8 + 4 unequal charges on the sphere S² with the logarithmic repulsion −ln r

12 classical particles lie on the unit sphere in ℝ³: 8 of kind A with charge q = 1 and 4 of kind B with charge q = 3. A pair at chord distance r has the energy qq′ times −ln r. Enclose the lowest total energy E₀.

Bounds are rounded outwards (lower ones down, upper ones up). Unless stated otherwise, gaps come from the printed bounds.

With t = x·y = 1 − r²/2, two unit charges have f(t) = −½ ln(2 − 2t). The zonal polynomials of S² are P₁ = t, P₂ = (3t² − 1)/2, P₃ = (5t³ − 3t)/2, P₄ = (35t⁴ − 30t² + 3)/8, … By the addition theorem, Σ_ij z_i z_j P_k(t_ij) ≥ 0 for any weights z.

First take z = q. Then any h = Σ c_k P_k ≤ f with c₁, c₂, … ≥ 0 gives E₀ ≥ [400c₀ − 44h(1)]/2, as Σq = 20 and Σq² = 44. That is the Delsarte–Yudin problem for M = 100/11 ≈ 9.091 equal particles. If their low multipoles vanished, a particle's partners would have Σ t^j = M⟨t^j⟩ − 1, with the uniform average ⟨t^j⟩, that is −1, 2.0303, −1, 0.8182, −1, … The best h of degree m touches f at the nodes t of their Gauss or Radau rule, with weights w, and proves 22 Σ w f. The table uses the unrounded t and w.
m | t (w) | f(t) | lower bound
1 | −0.124 (8.09) | −0.4048 | −72.07
2 | −1 (1.9), 0.145 (6.19) | −0.6931, −0.2681 | −65.49
3 | −0.687 (3.45), 0.294 (4.65) | −0.6081, −0.1722 | −63.70
4 | −1 (0.08), −0.673 (3.39), 0.297 (4.61) | −0.6931, −0.6040, −0.1704 | −63.68

A single h touches f at the same t for all pairs, whatever their charges. Instead give pairs of the kinds a and b their own h_ab = c_ab + Σ G_k[a, b] P_k ≤ f. If the matrices G_k are positive semidefinite, each multipole term T_k = ½ Σ_ij q_i q_j G_k[a_i, a_j] P_k(t_ij) is nonnegative, and E is a constant plus Σ_pairs qq′(f − h_ab) + Σ T_k. A certificate of degree 4, checked in interval arithmetic, is
h_AA = −0.23065 + 0.6595 P₁ + 0.2822 P₂ + 0.1311 P₃ + 0.0459 P₄
h_AB = −0.2485 + 0.6011 P₁ + 0.2087 P₂ + 0.0645 P₃ + 0.0101 P₄
h_BB = −0.27025 + 0.5479 P₁ + 0.1544 P₂ + 0.0318 P₃ + 0.0023 P₄
The G_k pass an exact positivity test, with determinants 1.9×10⁻⁵, 1.6×10⁻⁵, 8.7×10⁻⁶, 3.6×10⁻⁶. The constant is qq′c_ab for each pair, less ½q² Σ_k G_k[a, a] for each particle:
E₀ ≥ 28 × (−0.23065) + 96 × (−0.2485) + 54 × (−0.27025) − 4 × 1.1187 − 18 × 0.7364 = −62.6377.

Semidefinite programs give the best certificates. The middle columns are the dual optimum's nearest shell with at least 0.05 partners, as t (partners), and are uncertified.
degree | A around A | A around B | B around B | lower bound | seconds
1 | 0.014 (7) | −0.102 (8) | −0.232 (3) | −71.80 | 0.06
2 | 0.346 (6.06) | 0.171 (5.49) | −0.038 (2.67) | −65.04 | 0.09
4 | 0.647 (3.09) | 0.322 (4.51) | 0.005 (2.24) | −62.628 | 0.1
5 | 0.655 (2.72) | 0.36 (4.29) | 0.015 (2.07) | −62.493 | 0.2
9 | 0.66 (2.4) | 0.38 (4.27) | 0.044 (1.72) | −62.4168 | 0.3
16 | 0.659 (2.41) | 0.38 (4.26) | 0.044 (1.72) | −62.4167 | 0.4

The best of 800 numerical descents (point group C2v) has its nearest pairs in these ranges (up to four in a row).
pairs | t (partners) | energy of all such pairs
A around A | 0.72 to 0.68 (2), 0.4 (1), 0.01 (0.5), −0.31 (0.5) | −7.1618
A around B | 0.43 to 0.35 (4), −0.38 to −0.42 (3), −0.88 (1) | −31.3343
B around B | 0.01 (2), −0.66 (0.5), −1 (0.5) | −23.8883
So −62.4167 ≤ E₀ ≤ −62.3844. Relative to the correlation energy (the 28.00 saved over random positions), the gap is 4.6% with a single h of degree 4, and with matrices 34% at degree 1, 9.5% at 2, 0.87% at 4, 0.39% at 5, 0.12% at 9 and 0.12% at 16.

From unrounded values, the last gap comes from f − h on AA pairs (51%), T₄ (11%), f − h on AB pairs (9%), T₆ (6%) and other terms, each no larger (23% in all). In the degree-16 certificate, the top eigenvectors of G₁, G₂, …, times the charges, weight a B 2.69, 2.09, 1.28, 0.31, −0.65 times as much as an A, against the charge ratio 3.